Sums of squares for a spin-½ chain with XXZ, ZXX, YXY, XZ and ZX terms

Each site n ∈ ℤ has a spin ½, with Pauli matrices Xₙ, Yₙ, Zₙ, and

H = Σₙ [XₙXₙ₊₁Zₙ₊₂ + ZₙXₙ₊₁Xₙ₊₂ + YₙXₙ₊₁Yₙ₊₂ + XₙZₙ₊₁ + ZₙXₙ₊₁].

Bound the ground-state energy per site, e, by writing H as a constant plus squares.

Bounds are rounded outwards (lower ones down, upper ones up), but values after ≈ are rounded to the nearest. Gaps come from the printed numbers.

Term by term, e ≥ −5. Anticommuting terms do better, with a term shared among its translates where that helps: (0.5X₁X₂Z₃ + X₁Z₂ + 0.5X₂X₃Z₄)² = 1.5 and (0.5Z₁X₂X₃ + 0.5Z₂X₃X₄ + Y₃X₄Y₅ + Z₃X₄)² = 2.5, so e ≥ −√1.5 − √2.5 ≥ −2.806.

A square A†A has a nonnegative mean, and a Pauli string's lies in [−1, 1]. Write ≃ for equality once summed over translates.
A = 10 − 2X₃ + Z₃ + 5X₂Z₃ + 3X₃Z₄ + 4Y₁X₂Y₃ + 3X₂X₃Z₄ + 4X₃X₄Z₅ has A†A = 180 + 28X₂ − 40X₃ + 20Z₃ − 12Z₄ + 100X₂Z₃ + 60X₃Z₄ − 16X₄Z₅ − 12X₂Z₄ + 80Y₁X₂Y₃ + 60X₂X₃Z₄ + 80X₃X₄Z₅ ≃ 180 − 12X₁ + 8Z₁ + 144X₁Z₂ − 12X₁Z₃ + 140X₁X₂Z₃ + 80Y₁X₂Y₃.
B = 9 − X₃ + 4Z₂X₃ + 4Z₃X₄ + 4Z₁X₂X₃ + 2Z₂X₃X₄ + 3Y₃X₄Y₅ + 2Z₃X₄X₅ has B†B = 147 − 8Z₂ − 18X₃ + 16X₄ + 16X₅ − 8Z₁X₂ + 72Z₂X₃ + 72Z₃X₄ − 4Z₂X₄ + 12X₃Z₅ + 72Z₁X₂X₃ + 36Z₂X₃X₄ + 54Y₃X₄Y₅ + 36Z₃X₄X₅ ≃ 147 + 14X₁ − 8Z₁ + 136Z₁X₂ + 12X₁Z₃ − 4Z₁X₃ + 54Y₁X₂Y₃ + 144Z₁X₂X₃.
The summand of H is then ≃ (1/144) A†A + (1/144) B†B − 109/48 − (1/72) X₁ + (1/18) Z₁X₂ + (1/36) Z₁X₃ + (1/36) X₁X₂Z₃ + (5/72) Y₁X₂Y₃, so e ≥ −355/144 ≈ −2.4653, after subtracting the sizes of the leftover strings.

A better choice:
C = 10 − 2X₃ + 3Z₂X₃ + 5Z₃X₄ + 3Z₁X₂X₃ + 3Z₂X₃X₄ + 4Y₃X₄Y₅ + 2Z₃X₄X₅ has C†C = 176 − 12Z₂ − 40X₃ + 18X₄ + 20X₅ − 12Z₁X₂ + 60Z₂X₃ + 100Z₃X₄ − 12Z₂X₄ + 16X₃Z₅ + 60Z₁X₂X₃ + 60Z₂X₃X₄ + 80Y₃X₄Y₅ + 40Z₃X₄X₅ ≃ 176 − 2X₁ − 12Z₁ + 148Z₁X₂ + 16X₁Z₃ − 12Z₁X₃ + 80Y₁X₂Y₃ + 160Z₁X₂X₃.
D = 6 − X₃ + Z₃ + 2Z₂X₃ + 3Z₃X₄ + 2Z₁X₂X₃ + 2Z₂X₃X₄ + 2Y₃X₄Y₅ has D†D = 63 − 4Z₂ − 12X₃ + 12Z₃ + 14X₄ − 4Z₁X₂ + 24Z₂X₃ + 36Z₃X₄ − 4Z₂X₄ + 24Z₁X₂X₃ + 24Z₂X₃X₄ + 24Y₃X₄Y₅ ≃ 63 + 2X₁ + 8Z₁ + 56Z₁X₂ − 4Z₁X₃ + 24Y₁X₂Y₃ + 48Z₁X₂X₃.
E = 11 − 2X₃ + 5X₂Z₃ + 4X₃Z₄ + 2X₁X₂Z₃ + 4Y₁X₂Y₃ + 3X₂X₃Z₄ + 4X₃X₄Z₅ has E†E = 211 + 20X₁ + 24X₂ − 44X₃ − 16Z₄ + 110X₂Z₃ + 88X₃Z₄ − 16X₄Z₅ + 16Z₁X₃ − 12X₂Z₄ + 44X₁X₂Z₃ + 88Y₁X₂Y₃ + 66X₂X₃Z₄ + 88X₃X₄Z₅ ≃ 211 − 16Z₁ + 182X₁Z₂ − 12X₁Z₃ + 16Z₁X₃ + 198X₁X₂Z₃ + 88Y₁X₂Y₃.
F = 10 − 2X₃ + 2Z₃ + 5X₂Z₃ + 3X₃Z₄ + 4Y₁X₂Y₃ + 3X₂X₃Z₄ + 3X₃X₄Z₅ has F†F = 176 + 38X₂ − 40X₃ + 40Z₃ − 12Z₄ + 100X₂Z₃ + 60X₃Z₄ − 12X₄Z₅ − 12X₂Z₄ + 80Y₁X₂Y₃ + 60X₂X₃Z₄ + 60X₃X₄Z₅ ≃ 176 − 2X₁ + 28Z₁ + 148X₁Z₂ − 12X₁Z₃ + 120X₁X₂Z₃ + 80Y₁X₂Y₃.
The summand of H is then ≃ 0.00431 C†C + 0.0065 D†D + 0.00379 E†E + 0.00208 F†F − 2.33383 − 0.00022 X₁ + 0.00212 Z₁ + 0.00238 X₁Z₂ − 0.00188 Z₁X₂ + 0.00148 X₁Z₃ + 0.01708 Z₁X₃ − 0.00002 X₁X₂Z₃ − 0.00072 Y₁X₂Y₃ − 0.0016 Z₁X₂X₃, so e ≥ −2.36133, after subtracting the sizes of the leftover strings.

Matrix-product states of bond dimension χ give e ≤ −2.093 (χ = 2), −2.146 (χ = 4) and −2.148 (χ = 8 to 32). From its unrounded means, the best has ⟨C†C⟩ = 14, ⟨D†D⟩ = 5.32, ⟨E†E⟩ = 15.7 and ⟨F†F⟩ = 16. With their weights these contribute 0.060 + 0.035 + 0.060 + 0.033 = 0.188 to its excess of about 0.213 over −2.36133, and the leftover strings the rest. The best product state found has −1.739, which puts the correlation energy at about 0.409. Gaps to −2.148 below are fractions of that.

A semidefinite program finds the best squares built from all strings, of limited length, in a window of sites, with leftover terms of H bounded by their size:

most factors | most sites spanned | window | strings | e ≥ | gap | time
1 | 1 | 4 | 13 | −5 | 697% | 0.01 s
1 | 1 | 12 | 37 | −5 | 697% | 0.02 s
2 | 2 | 4 | 40 | −2.565 | 102% | 0.02 s
2 | 2 | 10 | 112 | −2.446 | 73% | 0.3 s
2 | 3 | 6 | 100 | −2.218 | 17% | 0.2 s
3 | 3 | 4 | 112 | −2.323 | 43% | 0.1 s
3 | 3 | 6 | 208 | −2.165 | 4.2% | 2 s
2 | 3 | 10 | 184 | −2.206 | 14% | 2 s

So −2.165 ≤ e ≤ −2.148. The lower bound comes from the row (3, 3, 6), by a separate certificate that is not printed. The row (2, 3, 6) falls from −2.218 to −2.237 when the squares may not use Xₙ anywhere, −2.237 without Zₙ, −2.235 without Yₙ, −2.228 without XₙXₙ₊₁, −2.227 without ZₙXₙ₊₁, −2.227 without XₙZₙ₊₁, −2.226 without YₙXₙ₊₁ and −2.226 without XₙYₙ₊₁. Other strings, which it uses no more than these, were not tested.

uncertified mean | best row's optimum | trial state
XₙXₙ₊₁Zₙ₊₂ | −0.397 | −0.394
ZₙXₙ₊₁Xₙ₊₂ | −0.397 | −0.394
YₙXₙ₊₁Yₙ₊₂ | −0.286 | −0.248
XₙZₙ₊₁ | −0.541 | −0.556
ZₙXₙ₊₁ | −0.541 | −0.556
Xₙ | 0.495 | 0.517
Zₙ | −0.355 | −0.382
XₙZₙ₊₂ | −0.074 | −0.089
ZₙXₙ₊₂ | −0.074 | −0.089